A quantum dot of 24 unit cubes in three layers

Layer 1:
· · · · ·
· · · A ·
B C D E F
G H I J ·
· · · · ·

Layer 2:
· · · K ·
· · · L M
· · N O P
· · Q R ·
· · · · ·

Layer 3:
· · · · ·
· · S · ·
· · T U ·
· · V W ·
· · · X ·

Layers are stacked along z, with x to the right and y up the page. Bound the lowest eigenvalue λ of the continuum −∇² in the union of A to X, with ψ = 0 on its surface. Which shared faces matter most to the lower bound?

Bounds are rounded outwards (lower ones down, upper ones up). Gaps and losses come from the printed bounds.

Enlarging the dot lowers λ, so the enclosing 5×5×3 box gives λ ≥ π²(1/25 + 1/25 + 1/9) ≥ 1.886. The ball of the same volume 24, with a radius just under 1.7895, lies lower too (Faber–Krahn), so λ ≥ π²/1.7895² ≥ 3.082. Along a wall-to-wall chord of length ℓ, the kinetic energy is at least π²/ℓ² per unit probability. Summed over the axis-parallel chords through a point, 1/ℓ² is 1/25 + 1/9 + 1/9 = 59/225 in E; 1/16 + 1/9 + 1/9 = 41/144 in J and O; 1/25 + 1/9 + 1/4 = 361/900 in D; 1/16 + 1/9 + 1/4 = 61/144 in I and R; 1/9 + 1/9 + 1/4 = 17/36 in N, T, U, V and W; 1/16 + 1/4 + 1/4 = 9/16 in L; and no less in A, B, C, F, G, H, K, M, P, Q, S and X. So λ ≥ 59π²/225 ≥ 2.588.

A plane section, which costs at least its own lowest level (certified separately), can replace two of the chords. Each cube then pays for its section and for the chord normal to it.

normal | sections and their lower bounds | a cheapest cube | λ ≥
x | AEJKLORUWX 2.65; DINQSTV 3.47; FMP 9.58; BG, CH 12.33 | E: 2.65 + π²/25 | 3.04
y | BCDEFNOPTU 2.67; GHIJQRVW 3.47; ALM 9.58; K, S, X 19.73 | O: 2.67 + π²/16 | 3.28
z | ABCDEFGHIJ 2.99; KLMNOPQR 3.60; STUVWX 4.49 | D: 2.99 + π²/9 | 4.08

The inscribed 2×2×3 box DEIJNOQRTUVW gives λ ≤ 11π²/18 ≤ 6.032. A better trial state mixes the normalized ground states of four boxes, each extended by zero: u₁ on DEIJNOQRTUVW (2×2×3, level 6.032), u₂ on AEJLOR (1×3×2, level 13.44), u₃ on DEFNOP (3×1×2, level 13.44) and u₄ on LMOP (2×2×1, level 14.81). Where they overlap, (∫uᵢuⱼ, ∫∇uᵢ·∇uⱼ) is (0.394, 1.84) for u₁u₂ and u₁u₃; (0.0725, −0.278) for u₁u₄; (0.512, 2.40) for u₂u₃; (0.291, 1.77) for u₂u₄ and u₃u₄. These are rounded to the safe side, and ψ = 20u₁ + u₂ + u₃ + 2u₄ has ∫ψ² ≥ 446.672 and ∫|∇ψ|² ≤ 2642.84, so λ ≤ 5.917.

Hersch's method gives each shared face its own number p, and adds p∫ψ² over that face to the energy on one side and −p∫ψ² on the other, which changes nothing in total. Each cube then separates into intervals with these Robin coefficients at their ends (∞ at walls), and λ is at least the lowest cube's level. The table gives each interval's two coefficients and its ground state, with rounded constants and coordinates measured within the cube, and adds up the exact levels, each rounded down.

cube | x ends: ground state | y | z | level ≥
A | (∞, ∞): sin(πx) | (−2.1, ∞): sinh(2.03(1−y)) | (∞, −1.2): sinh(0.790z) | 9.86 − 4.12 − 0.63 = 5.11
B | (∞, −2.7): sinh(2.67x) | (0, ∞): cos(πy/2) | (∞, ∞): sin(πz) | −7.16 + 2.46 + 9.86 = 5.16
C | (2.7, −2.7): exp(2.7x) | (0, ∞): cos(πy/2) | (∞, ∞): sin(πz) | −7.29 + 2.46 + 9.86 = 5.03
D | (2.7, −0.5): sin(0.695x + 0.25) | (0.2, ∞): sin(1.69(1−y)) | (∞, −0.3): sin(1.35z) | 0.48 + 2.85 + 1.82 = 5.15
E | (0.5, 2.1): sin(1.35(1−x) + 0.57) | (0.6, 2.1): sin(1.39(1−y) + 0.59) | (∞, −0.5): sin(1.17z) | 1.82 + 1.93 + 1.35 = 5.10
F | (−2.1, ∞): sinh(2.03(1−x)) | (∞, ∞): sin(πy) | (∞, −1.2): sinh(0.790z) | −4.12 + 9.86 − 0.63 = 5.11
G | (∞, −2.7): sinh(2.67x) | (∞, 0): sin(πy/2) | (∞, ∞): sin(πz) | −7.16 + 2.46 + 9.86 = 5.16
H | (2.7, −2.7): exp(2.7x) | (∞, 0): sin(πy/2) | (∞, ∞): sin(πz) | −7.29 + 2.46 + 9.86 = 5.03
I | (2.7, −0.2): sin(1.02x + 0.36) | (∞, −0.2): sin(1.43y) | (∞, −0.2): sin(1.43z) | 1.03 + 2.05 + 2.05 = 5.13
J | (0.2, ∞): sin(1.69(1−x)) | (∞, −0.6): sin(1.05y) | (∞, −0.6): sin(1.05z) | 2.85 + 1.10 + 1.10 = 5.05
K | (∞, ∞): sin(πx) | (−3.8, ∞): sinh(3.80(1−y)) | (∞, ∞): sin(πz) | 9.86 − 14.42 + 9.86 = 5.30
L | (∞, 1.7): sin(2.22x) | (−2, 3.8): sinh(1.98(1−y) + 0.58) | (1.2, ∞): sin(2.09(1−z)) | 4.94 − 3.91 + 4.37 = 5.40
M | (−1.7, ∞): sinh(1.55(1−x)) | (−1.6, ∞): sinh(1.43(1−y)) | (∞, ∞): sin(πz) | −2.42 − 2.04 + 9.86 = 5.40
N | (∞, −0.5): sin(1.17x) | (0.2, ∞): sin(1.69(1−y)) | (0.3, 0.6): cos(0.905z − 0.32) | 1.35 + 2.85 + 0.81 = 5.01
O | (0.5, 2.1): sin(1.35(1−x) + 0.57) | (0.5, 2): cos(1.34y − 0.36) | (0.5, 1.2): cos(1.19z − 0.40) | 1.82 + 1.79 + 1.41 = 5.02
P | (−2.1, ∞): sinh(2.03(1−x)) | (∞, 1.6): sin(2.20y) | (1.2, ∞): sin(2.09(1−z)) | −4.12 + 4.83 + 4.37 = 5.08
Q | (∞, −0.1): sin(1.50x) | (∞, −0.2): sin(1.43y) | (0.2, 0.6): cos(0.848z − 0.23) | 2.26 + 2.05 + 0.71 = 5.02
R | (0.1, ∞): sin(1.63(1−x)) | (∞, −0.5): sin(1.17y) | (0.6, 0.6): cos(1.04z − 0.52) | 2.66 + 1.35 + 1.08 = 5.09
S | (∞, ∞): sin(πx) | (−3.8, ∞): sinh(3.80(1−y)) | (∞, ∞): sin(πz) | 9.86 − 14.42 + 9.86 = 5.30
T | (∞, −0.1): sin(1.50x) | (0.1, 3.8): sin(1.31(1−y) + 0.33) | (−0.6, ∞): sin(1.05(1−z)) | 2.26 + 1.72 + 1.10 = 5.08
U | (0.1, ∞): sin(1.63(1−x)) | (0.3, ∞): sin(1.74(1−y)) | (−1.2, ∞): sinh(0.790(1−z)) | 2.66 + 3.03 − 0.63 = 5.06
V | (∞, −0.3): sin(1.35x) | (∞, −0.1): sin(1.50y) | (−0.6, ∞): sin(1.05(1−z)) | 1.82 + 2.26 + 1.10 = 5.18
W | (0.3, ∞): sin(1.74(1−x)) | (3.8, −0.3): sin(1.02y + 0.26) | (−0.6, ∞): sin(1.05(1−z)) | 3.03 + 1.04 + 1.10 = 5.17
X | (∞, ∞): sin(πx) | (∞, −3.8): sinh(3.80y) | (∞, ∞): sin(πz) | 9.86 − 14.42 + 9.86 = 5.30

Hence λ ≥ 5.01, set by N, which beats the planes' 4.08. Subdividing tightens this. Each row below uses the optimal p on its grid for the lower bound, and Rayleigh–Ritz with piecewise triquadratic functions for the upper one. Graded parts grow as 1:3:5 from both ends.

parts per side | numbers p | functions | lower | upper | gap/upper | time
1 | 37 | 79 | 5.09 | 5.60 | 9.1% | 10 ms
2 equal | 436 | 1031 | 5.24 | 5.53 | 5.2% | 70 ms
4 equal | 4048 | 10159 | 5.36 | 5.50 | 2.5% | 1.0 s
4 graded | 4048 | 10159 | 5.399 | 5.487 | 1.6% | 1.1 s
6 graded | 14292 | 36599 | 5.437 | 5.482 | 0.82% | 11 s

The undivided cubes give 5.092 with optimal p. Here one face at a time is held at p = 0, a plain Neumann cut, and the others are re-optimized.

face | size of its best p | λ ≥ | loss
L–O | 2.09 | 4.737 | 0.355
O–P | 2.10 | 4.742 | 0.350
O–U | 1.27 | 4.876 | 0.216
A–E | 2.10 | 4.953 | 0.139
E–F | 2.13 | 4.954 | 0.138
E–O | 0.55 | 5.011 | 0.081
O–R | 0.50 | 5.018 | 0.074
S–T | 3.83 | 5.021 | 0.071
H–I | 2.71 | 5.030 | 0.062
N–O | 0.44 | 5.031 | 0.061
C–D | 2.67 | 5.035 | 0.057
W–X | 3.83 | 5.035 | 0.057
L–M | 1.74 | 5.042 | 0.050
M–P | 1.64 | 5.051 | 0.041

No other face costs more than the last row. The largest p, 3.83 at K–L (tied with two others), isn't the most needed: its two cubes hold 1.0% of the best trial state, and those of L–O hold 22%.